Bounds on ground-state correlations in the spinless t–V model on the zigzag ladder at n = 2/3

Spinless fermions move on an infinite one-dimensional lattice. The bonds are of two types:
  α (first neighbours): j–(j+1)
  β (second neighbours): j–(j+2)
Each site has four bonds.

  H = Σ_bonds [−t T_ij + V n_i n_j],

with T_ij = c†_i c_j + h.c. and n_i = c†_i c_i. Here t = 1 and V = 4. There are n = 2/3 fermions per site, and e is the ground-state energy per site. What can be proved about ⟨n_0 n_1⟩ and ⟨T_02⟩ and about other local means, in any ground state averaged over the translations and point symmetries of H?

Bounds and proved ranges are rounded outwards (lower ends down, upper ends up). Percentages and ratios come from the printed numbers.

The state's expectation values (moments) have the given density, and obey four more kinds of constraint. Minimizing and maximizing a mean over all symmetric moments that do so is a semidefinite program, whose dual certifies the range.

Positivity: ⟨O†O⟩ ≥ 0 for every O on one bond, and for all linear combinations of the following. Operators are taken from windows: those of radius 0 to 7, counted in bonds, around the site 0 hold 1, 5, 9, 13, 17, 21, 25 and 29 sites. The largest supplies c_i. That of radius 5 supplies n_i; c†_i c_j; c_i c_j; ñ_i c_j. Here a pair i, j is a bond; ñ_i = n_i − ½. Adjoints are included. Positivity is also imposed for all O on the sites 0 1 2 3 4 5. These involve 636 moments and give e ≥ 2.3822.

Energy: a ground state lies below every trial state. Uncorrelated sites, filled at random, have energy 32/9. A Hartree–Fock state in a tripled cell (densities that differ by up to 0.85 on equivalent sites) gives e ≤ 2.4483. Matrix-product states of bond dimension 16 and 40 give e ≤ 2.4427 and 2.4424. So the moments' energy is held below 2.4424.

Stationarity: ⟨[H, O]⟩ = 0 for every number-conserving O. A search among O of low degree gave five independent equations with no new moments, raising the bound to 2.3830.

Stability: the state is a ground state of H − μN for some chemical potential μ, so ⟨O†[H − μN, O]⟩ ≥ 0. This is imposed for linear combinations of one-site operators from the window of radius 5. Since μ is unknown, they have to conserve N. For Hermitian O it is the sum rule ⟨[O, [H, O]]⟩ ≥ 0:
  O = n_0 gives 2⟨T_01⟩ + 2⟨T_02⟩ ≥ 0.

The table has the proved ranges as constraints are added, and then as some are weakened again.
constraints | ⟨n_0 n_1⟩ | ⟨T_02⟩ | seconds
single bonds and energy | 0.333 to 0.519 | −0.443 to 0.667 | <0.1
positivity and energy | 0.338 to 0.416 | 0.070 to 0.498 | 7
+ stationarity | 0.345 to 0.410 | 0.140 to 0.468 | 7
+ stability | 0.345 to 0.410 | 0.140 to 0.468 | 7
all four, with the mean-field ceiling 2.4483 | 0.344 to 0.412 | 0.127 to 0.474 | 6
no energy ceiling | 0.333 to 0.667 | −0.122 to 0.534 | 6
no energy ceiling and no stability | 0.333 to 0.667 | −0.525 to 0.534 | 5
For ⟨n_0 n_1⟩, stationarity narrows the range by 17%. With no ceiling it is 5.1 times as wide. For ⟨T_02⟩, stationarity narrows the range by 23%. With no ceiling it is 2.0 times as wide, and there stability cuts 38% of the range.

With all constraints, the proved ranges are these, beside uncertified values.
mean | bonds apart | proved range | best trial state | mean field
⟨T_02⟩ | 1 | 0.140 to 0.468 | 0.245 | 0.223
⟨T_01⟩ | 1 | 0.036 to 0.251 | 0.122 | 0.129
⟨T_04⟩ | 2 | −0.276 to 0.063 | −0.072 | −0.061
⟨T_03⟩ | 2 | −0.241 to 0.051 | 0.0003 | 0.000
⟨T_05⟩ | 3 | −0.205 to 0.181 | −0.019 | −0.012
⟨T_06⟩ | 3 | −0.185 to 0.225 | −0.0001 | 0.000
⟨T_08⟩ | 4 | −0.227 to 0.236 | 0.008 | 0.004
⟨T_07⟩ | 4 | −0.200 to 0.249 | 0.015 | 0.009
⟨n_0 n_1⟩ | 1 | 0.345 to 0.410 | 0.357 | 0.354
⟨n_0 n_2⟩ | 1 | 0.333 to 0.369 | 0.345 | 0.346
⟨n_0 n_4⟩ | 2 | 0.346 to 0.526 | 0.370 | 0.364
⟨n_0 n_3⟩ | 2 | 0.446 to 0.616 | 0.597 | 0.603
⟨n_0 n_5⟩ | 3 | 0.336 to 0.466 | 0.369 | 0.365
⟨n_0 n_6⟩ | 3 | 0.340 to 0.627 | 0.592 | 0.603
⟨n_0 n_8⟩ | 4 | 0.278 to 0.560 | 0.371 | 0.365
⟨n_0 n_7⟩ | 4 | 0.318 to 0.592 | 0.371 | 0.365

The ranges exclude none of the mean-field values. The energy itself is known to 5.3% of the 1.1132 gained over the uncorrelated sites: 2.3830 ≤ e ≤ 2.4424.